Sums of squares for a spin-½ chain with XYY, ZX and Z terms

Each site n ∈ ℤ has a spin ½, with Pauli matrices Xₙ, Yₙ, Zₙ, and

H = Σₙ [XₙYₙ₊₁Yₙ₊₂ + 0.5 ZₙXₙ₊₁ − 2 Zₙ].

Bound the ground-state energy per site, e, by writing H as a constant plus squares.

Bounds are rounded outwards (lower ones down, upper ones up), but values after ≈ are rounded to the nearest. Gaps come from the printed numbers.

Term by term, e ≥ −3.5. Anticommuting terms do better, with a term shared among its translates where that helps: ((1/3)X₁Y₂Y₃ + (1/3)X₂Y₃Y₄ + (1/3)X₃Y₄Y₅ − 2Z₃)² = 13/3 and (0.25Z₁X₂ + 0.25Z₂X₃)² = 0.125, so e ≥ −√(13/3) − √0.125 ≥ −2.436.

A square A†A has a nonnegative mean, and a Pauli string's lies in [−1, 1]. Write ≃ for equality once summed over translates.
A = 5 − 6Z₂ − 3iZ₁Y₂ has A†A = 70 − 60Z₂ + 36Z₁X₂ ≃ 70 − 60Z₁ + 36Z₁X₂.
B = 8 − 7Z₂ + 3X₁Y₂Y₃ + 3X₂Y₃Y₄ has B†B = 131 − 112Z₂ + 48X₁Y₂Y₃ + 48X₂Y₃Y₄ ≃ 131 − 112Z₁ + 96X₁Y₂Y₃.
The summand of H is then ≃ (1/72) A†A + (1/96) B†B − 673/288, so e ≥ −673/288 ≈ −2.3368.

A better choice:
C = 12 + 3X₃ − 11Z₃ + 3X₁Y₂Y₃ + 3X₂Y₃Y₄ + 2X₃Y₄Y₅ has C†C = 296 + 72X₃ − 264Z₃ + 12Y₄Y₅ + 72X₁Y₂Y₃ + 72X₂Y₃Y₄ + 48X₃Y₄Y₅ ≃ 296 + 72X₁ − 264Z₁ + 12Y₁Y₂ + 192X₁Y₂Y₃.
D = 5 − 7Z₂ − 7X₃ − 6iY₃ + iY₄ + X₁Y₂Y₃ + X₂Y₃Y₄ has D†D = 162 − 70Z₂ − 70X₃ − 84Z₃ + 98Z₂X₃ − 12Y₃Y₄ + 10X₁Y₂Y₃ + 10X₂Y₃Y₄ ≃ 162 − 70X₁ − 154Z₁ − 12Y₁Y₂ + 98Z₁X₂ + 20X₁Y₂Y₃.
The summand of H is then ≃ 0.00469 C†C + 0.00494 D†D − 2.18852 + 0.00812 X₁ − 0.00108 Z₁ + 0.003 Y₁Y₂ + 0.01588 Z₁X₂ + 0.00072 X₁Y₂Y₃, so e ≥ −2.21732, after subtracting the sizes of the leftover strings.

Matrix-product states of bond dimension χ give e ≤ −2.111 (χ = 2), −2.14367 (χ = 4) and −2.14369 (χ = 8 to 32). From its unrounded means, the best has ⟨C†C⟩ = 3.24 and ⟨D†D⟩ = 7.38. With their weights these contribute 0.0152 + 0.0365 = 0.0517 to its excess of about 0.0736 over −2.21732, and the leftover strings the rest. The best product state found has −2.05833, which puts the correlation energy at about 0.08536. Gaps to −2.14369 below are fractions of that.

A semidefinite program finds the best squares built from all strings, of limited length, in a window of sites, with leftover terms of H bounded by their size:

most factors | most sites spanned | window | strings | e ≥ | gap | time
1 | 1 | 4 | 13 | −3.060 | 11× | 0.02 s
1 | 1 | 12 | 37 | −3.060 | 11× | 0.04 s
2 | 2 | 4 | 40 | −2.159 | 18% | 0.04 s
2 | 2 | 10 | 112 | −2.1468 | 3.6% | 0.5 s
2 | 3 | 6 | 100 | −2.1449 | 1.4% | 0.3 s
3 | 3 | 4 | 112 | −2.1480 | 5.0% | 0.2 s
3 | 3 | 6 | 208 | −2.14453 | 0.98% | 3 s
2 | 3 | 10 | 184 | −2.14430 | 0.71% | 2 s

So −2.14430 ≤ e ≤ −2.14369. The lower bound comes from the row (2, 3, 10), by a separate certificate that is not printed. The row (2, 3, 6) falls from −2.1449 to −2.1461 when the squares may not use XₙYₙ₊₁ anywhere, −2.1461 without Yₙ, −2.1460 without Xₙ, −2.1459 without YₙYₙ₊₁, −2.1457 without XₙXₙ₊₁, −2.1457 without YₙXₙ₊₁, −2.1452 without ZₙYₙ₊₁ and −2.1451 without ZₙXₙ₊₁. Other strings, which it uses no more than these, were not tested.

uncertified mean | best row's optimum | trial state
XₙYₙ₊₁Yₙ₊₂ | −0.161 | −0.158
ZₙXₙ₊₁ | −0.249 | −0.249
Zₙ | 0.930 | 0.930
Xₙ | −0.242 | −0.243
YₙYₙ₊₁ | 0.066 | 0.067